Stark shift of SeO₂ at 80 kV/cm

Treat SeO₂ as a rigid rotor with principal axes a, b and c, ignoring nuclear spin. Its calculated dipole (B3LYP/def2-TZVPPD) is 2.85 D along the b axis. With no angular momentum about the field, a state is a function of the field's direction n = (x, y, z) in the frame (a, b, c). In GHz, with its rounded rotational constants, a coupling of 0.5034 per D·kV/cm and L = −i n×∇ on the unit sphere,

H = 28.6 L_x² + 8.66 L_y² + 6.65 L_z² − 115y.

Bound its lowest eigenvalue E, and how well 80 kV/cm orients the dipole. All claims are about this model, not about experiment.

Bounds, including derived ones and any figure marked "at least", are rounded outwards (lower ones down, upper ones up). Gaps and percentages come from the printed bounds.

The field term alone gives E ≥ −115. To use the kinetic energy, take Barta's bound E ≥ min Hψ/ψ with ψ = exp(k·n). The linear part of this local energy is (35.25k_y − 115)y, when k_x = k_z = 0, and the rest is −28.6(n×k)_x² − 8.66(n×k)_y² − 6.65(n×k)_z². Cancelling the linear part, with k ≈ (0, 3.26, 0), proves E ≥ −305, worse than before. The better choice k = (0, 1.3, 0) has

Hψ/ψ ≈ −69.18y − 11.24x² − 48.33z².

Add 48.4(x² + y² + z² − 1), which is zero, and complete the squares:

37.16x² + 48.4(y − 0.7146)² + 0.066z² − 73.12.

Done in exact fractions, this gives E ≥ −73.2.

From above, k = (0, 1.8, 0) has |⟨n⟩| = coth 2|k| − 1/(2|k|) = 0.72372, with |k| = 1.8000, and energy (0.72372/1.8000)(17.625·1.8² − 115·1.8). Hence E ≤ −60.2.

For a convergent ladder, keep the spherical harmonics up to J, and within the rest replace the field term by its minimum, −115. That lowers H and leaves only shell J + 1 coupled; higher shells lie above 6.65(J + 2)(J + 3) − 115. At J = 0 the coupled levels solve E = −115²/[3(−79.8 − E)], the rest of shell 1 lies at −99.7 and −77.7, and the bound is the least of all these.

J | lower | Ritz (upper) | gap/|E| | time
0 | −118 | 0 | 191% | 5 ms
1 | −90 | −51 | 63% | 6 ms
2 | −64.8 | −60.4 | 7.1% | 6 ms
3 | −61.83 | −61.62 | 0.34% | 7 ms
4 | −61.7275 | −61.7209 | 0.011% | 6 ms
5 | −61.72512 | −61.72497 | 0.00024% | 9 ms
6 | −61.725078 | −61.725075 | 4.9×10⁻⁶% | 10 ms

So the exponentials miss E by 19% from below and 2.5% from above, and the ladder passes them at J = 2 and J = 2. Second-order perturbation theory, −(115²/35.25)/3 = −125.1, is too low by at least 63. Harmonic libration about the field, with quanta 39.11 and 81.10, gives half their sum less 115, or −54.9, too high by at least 6.8.

E is concave in the field, and its slope against the relative field is −115⟨cos⟩, for the angle between dipole and field. At 79.2 and 80.8 kV/cm it is at least −60.8814 and −62.5705, against at most −61.725 midway. So (−60.8814 + 61.725)/0.01 ≤ 115⟨cos⟩ ≤ (−61.725 + 62.5705)/0.01, and for SeO₂ ⟨cos⟩ lies in [0.7335, 0.7353]. The next eigenvalue of this H, 15.31 above E without a field, lies in [−24.77792, −24.77787] by the last row's matrices, which is 36.9471 to 36.9473 above it.

Gaps and ratios use the printed bounds unless stated. Intermediate decimals and uncertified values are each rounded from full precision. The comparisons with E use the table's best bounds, which are tighter than the worked exponentials'.